A massless particle in a potential that changes its power: local-energy bounds for a nonlocal operator

In the continuum in three dimensions (ħ = c = 1), H = |p| + V(r), where |p| = √(−∇²) and V = 30√(1 + r⁴). Bound the lowest level E for ℓ = 0, ℓ = 1 and ℓ = 3. Gaps are relative to the kinetic energy.

Bounds are rounded outwards (lower ones down, upper ones up). Gaps come from the printed numbers.

Dividing out r^ℓ turns each sector into the radial problem in D = 3 + 2ℓ dimensions. The kernel of |p| is negative off the diagonal, so Barta's inequality survives: E ≥ inf L, with L = V + (|p|ψ)/ψ, for any positive ψ. Take ψ = z^h Q(z), with z = a²/(a² + r²), h = (D + 1)/2 and a polynomial Q. Since z^h is the Poisson kernel, |p| acts on it by a derivative in a, and further derivatives give |p|z^(h+j) = z^h Tⱼ(z)/a, with T₀ = 2hz − 1 and Tⱼ₊₁ = Tⱼ + [Tⱼ/2 − (1 − z)(hTⱼ + zTⱼ′)]/(h + j). For each number of terms, a is chosen anew and linear programs choose Q, which is rounded to integers, and interval arithmetic proves each infimum. The tables show L at a few radii, the Ritz upper bound from the same functions, and the gap between the two bounds.

For ℓ = 0, D = 3, and the recursion starts with T₀ = −1 + 4z, T₁ = −1/4 − 2z + 6z², T₂ = −1/8 − z/2 − 3z² + 8z³ and T₃ = −5/64 − z/4 − 3z²/4 − 4z³ + 10z⁴.
- a = 0.6 and Q = 1 give L = V + (−5 + 20z)/3 ≥ 33.18, tightest at r ≈ 0.48. This ψ has ⟨|p|⟩ = 5/2 and ⟨V⟩ ≈ 33.8581.
- a = 0.5 and Q = 5 − 3z give L = V + (−17 + 104z − 72z²)/(2Q) ≥ 33.34, tightest at r ≈ 0.49.
- a = 1.2 and Q = 7 − 28z + 29z² give L = V + (−145 + 2780z − 10200z² + 9280z³)/(48Q) ≥ 33.69, tightest at r ≈ 0.49.
- a = 1 and Q = 19 − 97z + 156z² − 70z³ give L = V + (−281 + 6704z − 31920z² + 48896z³ − 22400z⁴)/(32Q) ≥ 33.89, tightest at r ≈ 0 and 0.48.
- a = 0.8 and Q = 28 − 173z + 213z² + 470z³ − 888z⁴ + 380z⁵ give L ≥ 33.965, tightest at r ≈ 0.25 and 0.57.
terms | L(0.08) | L(0.25) | L(0.5) | L(1) | L(2.5) | lower | upper | gap | lower bound's time
1 | 34.88 | 34.07 | 33.19 | 42.52 | 188.6 | 33.18 | 36.359 | 99.7% | 9 ms
2 | 33.85 | 33.93 | 33.35 | 42.53 | 188.5 | 33.34 | 34.583 | 39% | 0.1 s
3 | 34.42 | 34.10 | 33.70 | 37.02 | 190.5 | 33.69 | 34.422 | 23% | 0.2 s
4 | 33.92 | 33.97 | 33.89 | 34.22 | 190.5 | 33.89 | 34.074 | 5.8% | 0.3 s
6 | 34.159 | 33.966 | 33.981 | 34.289 | 190.0 | 33.965 | 34.0188 | 1.7% | 0.4 s
With up to eight terms Ritz reaches 34.0164, which leaves a gap of 1.6% of the kinetic energy, itself about 3.19.

For ℓ = 1, D = 5, and the recursion starts with T₀ = −1 + 6z, T₁ = −1/6 − 2z + 8z², T₂ = −1/16 − 3z/8 − 3z² + 10z³ and T₃ = −1/32 − 3z/20 − 3z²/5 − 4z³ + 12z⁴.
- a = 0.6 and Q = 1 give L = V + (−5 + 30z)/3 ≥ 35.1, tightest at r ≈ 0.54. This ψ has ⟨|p|⟩ = 25/6 and ⟨V⟩ ≈ 33.149.
- a = 0.8 and Q = 1 + 3465z give L = V + (−5785 − 69240z + 277200z²)/(8Q) ≥ 35.31, tightest at r ≈ 0.52.
- a = 1.2 and Q = 9 − 33z + 31z² give L = V + (−435 + 8670z − 28560z² + 24800z³)/(96Q) ≥ 35.71, tightest at r ≈ 0.51.
- a = 1 and Q = 28 − 138z + 215z² − 96z³ give L = V + (−1235 + 30222z − 135312z² + 202720z³ − 92160z⁴)/(80Q) ≥ 35.85, tightest at r ≈ 0.52.
- a = 0.8 and Q = 45 − 310z + 680z² − 380z³ − 189z⁴ + 171z⁵ give L ≥ 35.928, tightest at r ≈ 0.99.
terms | L(0.1) | L(0.3) | L(0.6) | L(1.2) | L(3) | lower | upper | gap | lower bound's time
1 | 38.06 | 36.45 | 35.22 | 52.93 | 270.4 | 35.1 | 37.316 | 47% | 9 ms
2 | 37.14 | 36.15 | 35.46 | 52.50 | 266.7 | 35.31 | 36.273 | 20% | 0.1 s
3 | 36.58 | 36.10 | 35.81 | 46.76 | 272.2 | 35.71 | 36.646 | 20% | 0.2 s
4 | 35.92 | 35.97 | 35.90 | 49.67 | 272.1 | 35.85 | 36.054 | 4.3% | 0.3 s
6 | 36.449 | 35.946 | 35.941 | 46.55 | 272.0 | 35.928 | 35.9967 | 1.4% | 0.5 s
With up to eight terms Ritz reaches 35.9938, which leaves a gap of 1.4% of the kinetic energy, itself about 4.75.

For ℓ = 3, D = 9, and the recursion starts with T₀ = −1 + 10z, T₁ = −1/10 − 2z + 12z², T₂ = −1/40 − z/4 − 3z² + 14z³ and T₃ = −1/112 − z/14 − 3z²/7 − 4z³ + 16z⁴.
- a = 0.8 and Q = 1 give L = V + (−5 + 50z)/4 ≥ 38.57, tightest at r ≈ 0.56. This ψ has ⟨|p|⟩ = 45/8 and ⟨V⟩ ≈ 37.06602.
- a = 0.8 and Q = 1 + 3876z give L = V + (−1943 − 38710z + 232560z²)/(4Q) ≥ 38.78, tightest at r ≈ 0.59.
- a = 1.2 and Q = 13 − 44z + 38z² give L = V + (−191 + 4170z − 12840z² + 10640z³)/(24Q) ≥ 39.24, tightest at r ≈ 0.56.
- a = 1 and Q = 93 − 453z + 700z² − 318z³ give L = V + (−17461 + 471440z − 2071920z² + 3100160z³ − 1424640z⁴)/(280Q) ≥ 39.33, tightest at r ≈ 0, 0.57 and 0.94.
- a = 0.8 and Q = 105 − 764z + 1895z² − 1700z³ + 285z⁴ + 199z⁵ give L ≥ 39.428, tightest at r ≈ 0.98.
terms | L(0.12) | L(0.3) | L(0.6) | L(1.5) | L(3) | lower | upper | gap | lower bound's time
1 | 40.98 | 39.83 | 38.63 | 75.38 | 271.2 | 38.57 | 42.692 | 55% | 10 ms
2 | 42.04 | 40.63 | 38.79 | 74.13 | 268.3 | 38.78 | 39.703 | 12% | 0.1 s
3 | 40.46 | 39.89 | 39.26 | 76.79 | 272.6 | 39.24 | 40.471 | 16% | 0.2 s
4 | 39.45 | 39.60 | 39.35 | 76.89 | 272.4 | 39.33 | 39.557 | 3.0% | 0.3 s
6 | 42.235 | 39.640 | 39.444 | 76.81 | 272.3 | 39.428 | 39.4985 | 0.94% | 0.6 s
With up to eight terms Ritz reaches 39.4960, which leaves a gap of 0.91% of the kinetic energy, itself about 7.51.

The step from ℓ = 0 to ℓ = 1 is between 1.91 and 2.03.